Temple and Schur bounds for Fe₄ as a sulfide-bridged cubane

All 4 sites are Fe²⁺ (s = 2). H = Σ J Sᵢ·Sⱼ over 6 bonds (model values, cm⁻¹):
J = 150 on 1–3, 2–4
J = 100 on 1–4, 2–3, 3–4
J = 80 on 1–2
Bound E(S), the lowest energy of total spin S, and find the ground state's spin.

Bounds are rounded outwards (lower ones down, upper ones up), and the terms of Schur's sum are rounded up. Errors and differences come from the printed numbers.

With S(…) summing spins, H is H₀ = 150 S₁·S₃ + 150 S₂·S₄ + 100 S(1,3)·S(2,4) plus V = −20 S₁·S₂. If S(1,3) and S(2,4) have spins a and b, H₀ has Kambe's levels ε = 25 a(a+1) + 25 b(b+1) + 50 S(S+1) − 1800. Also −20 S₁·S₂ ≥ −20×2×2 = −80.

By Weyl, a sector's nth level is at least its nth ε − 80; ρ is this bound for n = 2. Its first Kambe state has ⟨H⟩ = η ≥ E, where each bond of V adds J × projection factors × the dot product of the groups it joins. V's squared elements w to other states follow from 6j symbols, and only nonzero ones are listed. Temple gives E ≥ η − Σw/(ρ − η) if η < ρ. The Schur complement gives E ≥ L if L < ρ and Σ w/(ε − 80 − L) ≤ η − L.

S = 0, 5 multiplets: (a, b) = (0, 0) at ε = −1800, (1, 1) at −1700, (2, 2) at −1500, (3, 3) at −1200, …
  η = −1800 + 0 = −1800, and ρ = −1780.
  To (1, 1) at −1700: w = 20²×12 = 4800
  Temple: E ≥ −1800 − 4800/20 ≥ −2040.0, worse than Weyl's −1880.
  Schur: L = −1860.1 works, as 4800/80.1 ≤ 59.93 ≤ 60.1.

S = 1, 12 multiplets: (a, b) = (0, 1) at ε = −1650, (1, 0) at −1650, (1, 1) at −1600, (1, 2) at −1500, …
  η = −1650 + 0 = −1650. The lowest ε is degenerate, so Weyl's E ≥ −1730 stands.

Diagonalization certifies −1835.051 ≤ E(0) ≤ −1835.050. Errors from that upper end, relative to η − E ≈ −1800 + 1835.05 = 35.05, with Schur and Ritz keeping the lowest Kambe states exactly:
  Weyl: ≥ −1880 (128%)
  Temple: ≥ −2040.0 (585%)
  1 state: ≥ −1860.1 (71%), ≤ −1800 (100%)
  2 states: ≥ −1835.76 (2.0%), ≤ −1833.4 (4.7%)
  3 states: ≥ −1835.054 (0.011%), ≤ −1835.040 (0.029%)
Second-order perturbation theory, −1800 − 4800/100 ≈ −1848.0, is too low by 37% of η − E.

For other spins Weyl gives E(2) ≥ −1480 from (1, 1), E(3) ≥ −1080 from (1, 2), E(4) ≥ −580 from (2, 2), and no less for the rest. So S = 0 is lowest, by between −1730 + 1835.05 = 105.05 and −1650 + 1835.051 = 185.051 cm⁻¹.